Ising model on the Shastry–Sutherland lattice, with J₁, J₂, J₃, J₆ and h

The infinite Shastry–Sutherland lattice has sites (1,−2), (−2,−1), (2,1), (−1,2), repeated with periods (6,0) and (0,6), with metric R² = x² + y². Each site has a spin σ = ±1, and H = Σ J σᵢσⱼ − Σ h σᵢ, counting each pair once, with couplings labelled by symmetry class.

class | R² | example | pairs per site
1 | 8 | (4,−1) to (2,1) | 1/2
2 | 10 | (2,1) to (−1,2) | 2
3 | 20 | (−2,−1) to (2,1) | 1
6 | 36 | (−4,1) to (2,1) | 2

Bound the ground-state energy per site, E₀, for (J₁, J₂, J₃, J₆, h) = (6, −3, 3, 1, 1), (3, 1, 1, 1, 12), (6, 2, 2, 1, 5) and (6, 4, 3, 3, 11).

With spatial averages M = ⟨σ⟩ and C = ⟨σᵢσⱼ⟩, the energy per site is E = (1/2)J₁C₁ + 2J₂C₂ + J₃C₃ + 2J₆C₆ − hM. An inequality that holds in every state of a small cluster can be averaged over all the cluster's symmetry images. That makes it a linear constraint on these moments in any configuration, periodic or not. Below, a, b, c, … are the values on a cluster's sites, in order, and brackets give the classes of their pairs. Each step adds a constraint that the last optimum violates, and minimizes E again. The steps were picked from a wider search, with the final certificate known.

For (6, −3, 3, 1, 1), E = −M + 3C₁ − 6C₂ + 3C₃ + 2C₆. Term by term, E ≥ −15 at the moments (M, C₁, C₂, C₃, C₆) = (1, −1, 1, −1, −1).
On the pair a (4,−1), b (2,1) [in class 1], L₁ = ⟨(1−a)(1−b)⟩ = 1 − 2M + C₁ ≥ 0. It was −2 at the last optimum; now linear programming gives E ≥ −14 at (0, −1, 1, −1, −1).
On the right triangle a (1,−2), b (2,1), c (−1,2) [ab, bc in class 2; ac in 3], ⟨(a−b+c)²⟩ = 3 − 4C₂ + 2C₃ ≥ 1, as the sum is odd, so L₂ = 1 − 2C₂ + C₃ ≥ 0. It was −2; now E ≥ −8 at (0, −1, 1, 1, −1).
On (2,1), (−1,2), (1,4) [bc in 1; ab, ac in 2], (b+c−a)² ≥ 1 gives L₃ = 1 + C₁ − 2C₂ ≥ 0. It was −2, but (0, −1, 0, −1, −1) still reaches −8.
On (1,−2), (−1,2), (1,4) [bc in 1; ab in 3; ac in 6], (a+b+c)² ≥ 1 gives L₄ = 1 + C₁ + C₃ + C₆ ≥ 0. It was −2; now E ≥ −11/2 at (1/2, 0, 1/2, 0, −1).
On (−4,1), (2,1) [in class 6], L₅ = ⟨(1−a)(1−b)⟩ = 1 − 2M + C₆ ≥ 0. It was −1; now E ≥ −5 at (1/3, −1/3, 1/3, −1/3, −1/3).
On a (1,−2), b (2,1), c (−1,2), d (1,4) [cd in 1; ab, bc, bd in 2; ac in 3; ad in 6], ⟨(a−b+c+d−1)²⟩ = 5 − 4M + 2C₁ − 6C₂ + 2C₃ + 2C₆ ≥ 1, so L₆ = 2 − 2M + C₁ − 3C₂ + C₃ + C₆ ≥ 0. It was −2/3; now E ≥ −19/4 at (−1/4, 0, 1/2, 0, −1).
On (1,−2), (2,1), (1,4) [ab, bc in 2; ac in 6], (a−b+c)² ≥ 1 gives L₇ = 1 − 2C₂ + C₆ ≥ 0. It was −1; now E ≥ −14/3 at (0, −1/3, 1/3, −1/3, −1/3).
On (4,−1), (−1,2), (1,4) [bc in 1; ab, ac in a further class 5, with R² = 34], (a+b+c)² ≥ 1 gives 1 + C₁ + 2C₅ ≥ 0. On a (1,−2), b (−2,−1), c (2,1), d (−1,2), e (1,4) [de in 1; ab, ac, bd, cd, ce in 2; ad, bc in 3; be in 5; ae in 6], ⟨(a−b−c+d+e)²⟩ = 5 + 2C₁ − 10C₂ + 4C₃ + 2C₆ − 2C₅ ≥ 1, so 2 + C₁ − 5C₂ + 2C₃ + C₆ − C₅ ≥ 0. Adding these two with weights 1 and 2 cancels C₅ and leaves L₈ = 5 + 3C₁ − 10C₂ + 4C₃ + 2C₆ ≥ 0. It was −4/3; now E ≥ −21/5 at (1/5, −3/5, 1/5, −1/5, −1/5).
The certificate is E + 21/5 = (3/10)L₁ + (1/5)L₃ + (4/5)L₄ + (1/5)L₆ + (1/2)L₈, in which no term is negative. From above, a search of periodic cells suggests σ = −1 only where 4x + 3y ≡ 1, 5, 8, 10, 14, 16, 19, 23 mod 30 (20-site cell). Per cell 8 of 10, 16 of 40, 12 of 20 and 24 of 40 pairs are antiparallel, which matches the optimum, so E₀ = −21/5.
Relative to the ordering energy (a uniformly random configuration’s energy minus this one’s), 21/5, the gap went 257%, 233%, 90%, 90%, 31%, 19%, 13%, 11%, 0, and dropping one constraint reopens it to 7.1% (L₁), 2.0% (L₃), 33% (L₄), 1.2% (L₆) or 11% (L₈). For general couplings the multipliers are (2J₁ + 4J₂ + 8J₃ − 24J₆ + 3h)/10 on L₁, (3J₁ − 4J₂ − 13J₃ + 14J₆ − 3h)/10 on L₃, (J₁ + 2J₂ − J₃ + 8J₆ − h)/5 on L₄, (12J₆ + h − J₁ − 2J₂ − 4J₃)/5 on L₆ and (J₃ − 2J₆)/2 on L₈. Varying h alone, the proof holds for 0 ≤ h ≤ 5/3.

For (3, 1, 1, 1, 12), E = −12M + (3/2)C₁ + 2C₂ + C₃ + 2C₆. With L₁ to L₈, E ≥ −23/2 at (1, 1, −1, −1, 1).
On (2,1), (−1,2) [in class 2], L₉ = ⟨(1−a)(1−b)⟩ = 1 − 2M + C₂ ≥ 0. It was −2; now E ≥ −7 at (1/2, 0, 0, −1, 0).
On (−2,−1), (2,1) [in class 3], L₁₀ = ⟨(1−a)(1−b)⟩ = 1 − 2M + C₃ ≥ 0. It was −1; now E ≥ −37/6 at (1/3, −1/3, −1/3, −1/3, −1/3).
On the sites of L₆, ⟨(a+b+c+d−1)²⟩ = 5 − 8M + 2C₁ + 6C₂ + 2C₃ + 2C₆ ≥ 1, so L₁₁ = 2 − 4M + C₁ + 3C₂ + C₃ + C₆ ≥ 0. It was −4/3; now E ≥ −6 at (1/2, 0, 0, 0, 0).
On (4,−1), (−1,2), (1,4) [bc in 1; ab, ac in 5], (b+c−a)² ≥ 1 gives 1 + C₁ − 2C₅ ≥ 0. On a (1,−2), b (−2,−1), c (2,1), d (−1,2), e (1,4) [de in 1; ab, ac, bd, cd, ce in 2; ad, bc in 3; be in 5; ae in 6], ⟨(a+b+c+d+e−2)²⟩ = 9 − 20M + 2C₁ + 10C₂ + 4C₃ + 2C₆ + 2C₅ ≥ 1, so 4 − 10M + C₁ + 5C₂ + 2C₃ + C₆ + C₅ ≥ 0. Adding these two with weights 1 and 2 cancels C₅ and leaves L₁₂ = 9 − 20M + 3C₁ + 10C₂ + 4C₃ + 2C₆ ≥ 0. It was −1; now E ≥ −107/18 at (5/9, 1/9, 1/9, 1/9, 1/9).
The certificate is E + 107/18 = (4/3)L₁ + (17/9)L₅ + (13/9)L₉ + (7/9)L₁₀ + (1/18)L₁₂. Take σ = −1 only at (4,−7), (−1,−4), (7,−2), (2,1), (−7,2), (−2,5), (8,7), (−5,10), with periods (18,0), (0,18) (36-site cell). Per cell 8 of 18, 32 of 72, 16 of 36 and 32 of 72 pairs are antiparallel, which matches the optimum, so E₀ = −107/18.
Relative to the ordering energy, 107/18, the gap went 93%, 18%, 3.7%, 0.93%, 0, and dropping one constraint reopens it to 15% (L₁), 23% (L₅), 19% (L₉), 8.1% (L₁₀) or 0.93% (L₁₂). For general couplings the multipliers are (2J₁ − 4J₂ − 2J₃ − 4J₆ + h)/6 on L₁, (14J₆ + h − J₁ − 4J₂ − 2J₃)/9 on L₅, (5h − 5J₁ − 2J₂ − 10J₃ − 20J₆)/9 on L₉, (5J₃ + 2h − 2J₁ − 8J₂ − 8J₆)/9 on L₁₀ and (J₁ + 4J₂ + 2J₃ + 4J₆ − h)/18 on L₁₂. Varying J₃ alone, the proof holds for 1/2 ≤ J₃ ≤ 23/10. Below 1/2 the structure is beaten by σ = +1 everywhere, with moments (1, 1, 1, 1, 1).

For (6, 2, 2, 1, 5), E = −5M + 3C₁ + 4C₂ + 2C₃ + 2C₆. With L₁ to L₁₂, E ≥ −9/2 at (−1/2, −1, −1, −1, 1).
On the sites of L₃, (a+b+c)² ≥ 1 gives L₁₃ = 1 + C₁ + 2C₂ ≥ 0. It was −2; now E ≥ −4 at (1/7, −5/7, −1/7, −5/7, 3/7).
On a (1,−2), b (−2,−1), c (−4,1), d (2,1), e (−1,2), f (1,4), add these lines, whose means follow the arrows:
  −2(a + b + c + d + e + f) → −12M
  5bc + 2ef → 7C₁
  2(ab + ad + be + ce + de + df) → 12C₂
  2(ae + bd) → 4C₃
  2(af + cd) → 4C₆
  2ac − (bf + cf) → 0, in class 5
Over 2⁶ states the least sum is −9, so L₁₄ = 9 − 12M + 7C₁ + 12C₂ + 4C₃ + 4C₆ ≥ 0. It was −4/7; now E ≥ −58/15 at (1/5, −3/5, −1/15, −3/5, 1/5).
The certificate is E + 58/15 = (3/10)L₁ + (2/3)L₄ + (2/5)L₁₁ + (7/30)L₁₄. Take σ = −1 only at (−2,−13), (8,−11), (−7,−10), (1,−8), (4,−7), (−4,−5), (−7,−4), (5,−4), (1,−2), (10,−1), (−4,1), (2,1), (5,2), (−5,4), (10,5), (2,7), (−1,8), (7,10), (−2,11), (10,11), (2,13), (−7,14), (1,16), (7,16), with periods (18,0), (0,30) (60-site cell). Per cell 24 of 30, 64 of 120, 40 of 60 and 64 of 120 pairs are antiparallel, and the moments are (1/5, −3/5, −1/15, −1/3, −1/15), so E₀ = −58/15.
Relative to the ordering energy, 58/15, the gap went 16%, 3.4%, 0, and dropping one constraint reopens it to 3.4% (L₁), 11% (L₄), 2.6% (L₁₁) or 3.4% (L₁₄). The simpler choice of σ = −1 only where 2x + 3y ≡ 1, 2, 4, 7, 8, 13, 17 mod 24 (16-site cell) has moments (1/8, −3/4, −1/8, 0, −1/8), so the certificate's nonzero terms are L₄ = 1/8, L₁₁ = 1/4 and L₁₄ = 1/4, and it lies (2/3)·(1/8) + (2/5)·(1/4) + (7/30)·(1/4) = 29/120 above the lower bound.

For (6, 4, 3, 3, 11), E = −11M + 3C₁ + 8C₂ + 3C₃ + 6C₆. With L₁ to L₁₄, E ≥ −26/3 at (0, −1/3, −1/3, 1/3, −1).
On the sites of L₁₄, add:
  −2(a + b + c + d + e + f) → −12M
  2(bc + ef) → 4C₁
  2(ab + ad + be + ce + de + df) → 12C₂
  2(ae + bd) → 4C₃
  5af + 2cd → 7C₆
  2bf − (ac + cf) → 0, in class 5
Over 2⁶ states the least sum is −9, so L₁₅ = 9 − 12M + 4C₁ + 12C₂ + 4C₃ + 7C₆ ≥ 0. It was −2; now E ≥ −113/15 at (1/5, −3/5, −1/15, 1/5, −3/5).
On a (1,−2), b (−2,−1), c (4,−1), d (2,1), e (−1,2), f (5,2), g (1,4), k (−2,5), l (4,5), add:
  −2k − 4(a + b + d + e + f + g + l) − 6c → −36M
  6cd + 2eg → 8C₁
  2(ab + ac + ad + be + cf + de + df + dg + fl + gl) → 20C₂
  2(ae + bd + dl + fg) → 8C₃
  5(bc + cl) + 2(ag + bk + ef + kl) → 18C₆
  2af − 2dk → 0, in a further class 4, with R² = 32
  ce + cg − (bg + el) → 0, in class 5
Over 2⁹ states the least sum is −22, so L₁₆ = 11 − 18M + 4C₁ + 10C₂ + 4C₃ + 9C₆ ≥ 0. It was −4/15; now E ≥ −67/9 at (1/9, −7/9, −1/9, 5/9, −7/9).
On a (1,−2), b (−2,−1), c (4,−1), d (−4,1), e (2,1), f (−1,2), g (1,4), k (−2,5), l (4,5), add:
  −(a + c + f + g + k + l) − 2(b + d + e) → −12M
  2bd + ce + fg → 4C₁
  ab + ae + bf + df + ef + eg + gl → 7C₂
  2be + af + dk → 4C₃
  2(ag + de) + bc + bk + cl + kl → 8C₆
Over 2⁹ states the least sum is −9, so L₁₇ = 9 − 12M + 4C₁ + 7C₂ + 4C₃ + 8C₆ ≥ 0. It was −2/9; now E ≥ −52/7 at (1/7, −5/7, −1/7, 4/7, −5/7).
The certificate is E + 52/7 = (1/28)L₅ + (5/14)L₁₅ + (9/28)L₁₆ + (1/14)L₁₇. Take σ = −1 only where 6x + y ≡ 1, 2, 4, 5, 13, 14, 16, 17, 25, 26, 28, 29 mod 42 (28-site cell). Per cell 8 of 14, 32 of 56, 14 of 28 and 48 of 56 pairs are antiparallel, and the moments are (1/7, −1/7, −1/7, 0, −5/7), so E₀ = −52/7.
Relative to the ordering energy, 52/7, the gap went 17%, 1.4%, 0.21%, 0, and dropping one constraint reopens it to 0.064% (L₅), 14% (L₁₅), 0.69% (L₁₆) or 0.21% (L₁₇). The simpler choice of σ = −1 only where x − y ≡ 0, 2 mod 5 (20-site cell) has moments (1/5, 1/5, −1/5, −1/5, −3/5), so the certificate's nonzero term is L₁₇ = 2/5, and it lies (1/14)·(2/5) = 1/35 above the lower bound.

The searches whose results were kept took 2 s.